Where Temple's bound loses for ¹A₁, ³A₁ and ³B₂ in LiHe₂⁵⁺ (equilateral triangle, R = 0.6 bohr)

Two electrons move in the continuum around fixed nuclei: Li, He(1) and He(2) form an equilateral triangle of side R, where R = 0.6. In atomic units Ĥ = h₁ + h₂ + 1/r₁₂, with h = −∇²/2 − 3/r_Li − 2/r_He(1) − 2/r_He(2). Energies omit the nuclear repulsion, 4/0.6 + 2·6/0.6 ≈ 26.667. The point group is C2v, with Li at (0, 0, 0.30), He(1) at (0, 0.30, −0.22) and He(2) at (0, −0.30, −0.22). In each of the sectors ¹A₁ (totally symmetric), ³A₁ and ³B₂ (transforming like y), the levels are E₀ ≤ E₁ ≤ …, with each multiplet counted once. How is a trial function's residual spread over kinetic energy, and what does weighting it gain?

Bounds are rounded outwards (lower ones and ρ down, upper ones up), and gaps and percentages come from the printed numbers. Gaps, w and w·m are rounded up, and shares of ‖r‖² down.

Certified lower bounds on the levels of h include −11.791 (1a₁), −6.590 (2a₁), −5.977 (1b₂), −4.126 (3a₁), −2.891 (4a₁), −2.866 (2b₂) and −2.618 (3b₂). Their sums bound the levels of Ĥ, as the repulsion is positive. Bazley's projection, 1/r₁₂ ≥ (Q r₁₂ Q)⁻¹ with Q spanned by the pairs of 39 orbitals, restores part of it:

sector | some low configurations without repulsion | Bazley's E₀ ≥ | Bazley's E₁ ≥
¹A₁ | (1a₁)² −23.582, 1a₁ 2a₁ −18.381, 1a₁ 3a₁ −15.917 | −21.714 | −16.724
³A₁ | 1a₁ 2a₁ −18.381, 1a₁ 3a₁ −15.917, 1a₁ 4a₁ −14.682 | −17.192 | −15.099
³B₂ | 1a₁ 1b₂ −17.768, 1a₁ 2b₂ −14.657, 1a₁ 3b₂ −14.409 | −16.624 | −13.934

For a normalized ψ of K symmetrized correlated Gaussians, λ = ⟨Ĥ⟩ is an upper bound and r = (Ĥ − λ)ψ is the residual. If λ < ρ ≤ E₁, then (Ĥ − E₀)(Ĥ − ρ) ≥ 0, which gives Temple's E₀ ≥ λ − ‖r‖²/(ρ − λ). Even with half its kinetic energy, h is certified to stay above −16.4. So with T the electrons' kinetic energy and any s > 0, Ĥ + c ≥ (T + s)/2 for c = 32.8 + s/2. Dividing the product by Ĥ + c discounts the residual's short wavelengths, and gives the weighted bound E₀ ≥ λ − μ(ρ + c)/(ρ − λ) for a certified μ ≥ 2⟨r|(T + s)⁻¹|r⟩. Both norms are rounded up far enough to cover the rounding of λ.

Both norms come from m(t) = ⟨r|exp(−tT)|r⟩, in which kinetic energies above about 1/t are damped: ‖r‖² = m(0), and μ must be at least 2∫exp(−st)m(t)dt over t > 0. That integrand is convex, so trapezoids overestimate it, and any μ ≥ Σ w·m will do. The weight w is exp(−st) times the lengths of the intervals beside t, with 2/s for the unbounded one. Each sector's first table has m for several bases, and that sum for the largest, all rounded up. Its second compares some smaller bases' gaps with their error, estimated by the height δ of their λ above the best one.

¹A₁ has ρ = −16.724, s = 5 and c = 35.3:

t | m, K = 16 | m, K = 64 | m, K = 256 | w | w·m
0 | 10.3 | 2.09 | 0.354 | 1.00×10⁻⁶ | 3.54×10⁻⁷
1×10⁻⁶ | not computed | not computed | 0.0146 | 5.00×10⁻⁶ | 7.30×10⁻⁸
5×10⁻⁶ | not computed | 0.408 | 0.00450 | 1.90×10⁻⁵ | 8.55×10⁻⁸
2×10⁻⁵ | not computed | 0.170 | 0.00170 | 9.50×10⁻⁵ | 1.62×10⁻⁷
0.0001 | 2.64 | 0.0627 | 0.000581 | 0.000480 | 2.79×10⁻⁷
0.0005 | 1.04 | 0.0188 | 0.000220 | 0.00190 | 4.18×10⁻⁷
0.002 | 0.473 | 0.00646 | 8.76×10⁻⁵ | 0.00941 | 8.25×10⁻⁷
0.01 | 0.121 | 0.00146 | 2.05×10⁻⁵ | 0.0457 | 9.37×10⁻⁷
0.05 | 0.0137 | 0.000153 | 2.14×10⁻⁶ | 0.148 | 3.17×10⁻⁷
0.2 | 0.00191 | 1.19×10⁻⁵ | 1.51×10⁻⁷ | 0.203 | 3.07×10⁻⁸

The sum is at most 3.49×10⁻⁶. With μ = 3.49×10⁻⁶ and λ = −21.5909759 the gap is 3.49×10⁻⁶·18.576/4.8669759 ≤ 0.0000134, against Temple's 0.354/4.8669759 ≤ 0.0728. So E₀ ∈ [−21.5909893, −21.5909759].

K | λ | δ | ‖r‖² | μ | Temple gap/δ | weighted gap/δ
4 | −21.483 | 0.108 | 34.1 | 0.240 | 66 | 8.7
8 | −21.553 | 0.0380 | 21.6 | 0.0862 | 118 | 8.7
16 | −21.5841 | 0.00688 | 10.3 | 0.0167 | 308 | 9.3
32 | −21.58997 | 0.00101 | 5.58 | 0.00257 | 1135 | 9.7
64 | −21.590885 | 9.09×10⁻⁵ | 2.09 | 0.000253 | 4724 | 11

³A₁ has ρ = −15.099, s = 10 and c = 37.8:

t | m, K = 16 | m, K = 64 | m, K = 256 | w | w·m
0 | 14.2 | 2.93 | 0.493 | 1.00×10⁻⁶ | 4.93×10⁻⁷
1×10⁻⁶ | not computed | not computed | 0.0343 | 5.00×10⁻⁶ | 1.72×10⁻⁷
5×10⁻⁶ | not computed | not computed | 0.0104 | 1.90×10⁻⁵ | 1.98×10⁻⁷
2×10⁻⁵ | not computed | 0.375 | 0.00428 | 9.50×10⁻⁵ | 4.07×10⁻⁷
0.0001 | 5.92 | 0.107 | 0.00172 | 0.000480 | 8.26×10⁻⁷
0.0005 | 2.29 | 0.0388 | 0.000670 | 0.00190 | 1.28×10⁻⁶
0.002 | 0.789 | 0.0152 | 0.000267 | 0.00932 | 2.49×10⁻⁶
0.01 | 0.193 | 0.00388 | 6.22×10⁻⁵ | 0.0435 | 2.71×10⁻⁶
0.05 | 0.0329 | 0.000489 | 7.06×10⁻⁶ | 0.116 | 8.19×10⁻⁷
0.2 | 0.00380 | 6.39×10⁻⁵ | 6.30×10⁻⁷ | 0.0474 | 2.99×10⁻⁸

The sum is at most 9.43×10⁻⁶. With μ = 9.45×10⁻⁶ and λ = −17.166581 the gap is 9.45×10⁻⁶·22.701/2.067581 ≤ 0.000104, against Temple's 0.493/2.067581 ≤ 0.239. So E₀ ∈ [−17.166685, −17.166581].

K | λ | δ | ‖r‖² | μ | Temple gap/δ | weighted gap/δ
4 | −16.930 | 0.237 | 38.7 | 0.428 | 89 | 22
8 | −17.095 | 0.0716 | 26.5 | 0.145 | 185 | 23
16 | −17.152 | 0.0146 | 14.2 | 0.0284 | 474 | 22
32 | −17.1642 | 0.00238 | 5.61 | 0.00523 | 1141 | 24
64 | −17.16635 | 0.000231 | 2.93 | 0.000590 | 6135 | 28

³B₂ has ρ = −13.934, s = 10 and c = 37.8:

t | m, K = 16 | m, K = 64 | m, K = 256 | w | w·m
0 | 10.8 | 2.03 | 0.356 | 1.00×10⁻⁶ | 3.56×10⁻⁷
1×10⁻⁶ | not computed | not computed | 0.0396 | 5.00×10⁻⁶ | 1.98×10⁻⁷
5×10⁻⁶ | not computed | not computed | 0.0130 | 1.90×10⁻⁵ | 2.47×10⁻⁷
2×10⁻⁵ | not computed | 0.271 | 0.00475 | 9.50×10⁻⁵ | 4.52×10⁻⁷
0.0001 | 4.61 | 0.0936 | 0.00169 | 0.000480 | 8.12×10⁻⁷
0.0005 | 1.69 | 0.0343 | 0.000630 | 0.00190 | 1.20×10⁻⁶
0.002 | 0.584 | 0.0130 | 0.000250 | 0.00932 | 2.33×10⁻⁶
0.01 | 0.153 | 0.00343 | 6.31×10⁻⁵ | 0.0435 | 2.75×10⁻⁶
0.05 | 0.0260 | 0.000412 | 7.44×10⁻⁶ | 0.116 | 8.64×10⁻⁷
0.2 | 0.00310 | 3.71×10⁻⁵ | 6.07×10⁻⁷ | 0.0474 | 2.88×10⁻⁸

The sum is at most 9.24×10⁻⁶. With μ = 9.24×10⁻⁶ and λ = −16.6001474 the gap is 9.24×10⁻⁶·23.866/2.6661474 ≤ 0.0000828, against Temple's 0.356/2.6661474 ≤ 0.134. So E₀ ∈ [−16.6002302, −16.6001474].

K | λ | δ | ‖r‖² | μ | Temple gap/δ | weighted gap/δ
4 | −16.433 | 0.167 | 27.9 | 0.305 | 67 | 17
8 | −16.550 | 0.0501 | 19.1 | 0.0990 | 146 | 18
16 | −16.589 | 0.0111 | 10.8 | 0.0218 | 366 | 18
32 | −16.5985 | 0.00165 | 5.11 | 0.00393 | 1162 | 21
64 | −16.59994 | 0.000207 | 2.03 | 0.000498 | 3679 | 22

At most 2.72 m(t) of ‖r‖² can lie at kinetic energies T < 1/t, so the rest lies higher. That share is shown for the largest basis, using a lower bound on its ‖r‖². The table also gives the factors by which the error and the two norms fall as K grows, and the enclosure's width relative to the ionization energy (the ion's ground energy, from a separate trial function, less this level's upper bound: −11.788 + 21.590 = 9.802 for ¹A₁, −11.788 + 17.166 = 5.378 for ³A₁, −11.788 + 16.600 = 4.812 for ³B₂).

sector | share of ‖r‖² | K | δ falls by | μ by | ‖r‖² by | width | seconds for the largest basis
¹A₁ | 1 − 2.72·0.0146/0.352 ≥ 88% at T > 1000000 | 16 → 64 | 76 | 66 | 4.9 | 0.00014% | 68
³A₁ | 1 − 2.72·0.0343/0.491 ≥ 80% at T > 1000000 | 16 → 64 | 63 | 48 | 4.8 | 0.0019% | 67
³B₂ | 1 − 2.72·0.0130/0.354 ≥ 90% at T > 200000 | 16 → 64 | 54 | 44 | 5.3 | 0.0017% | 69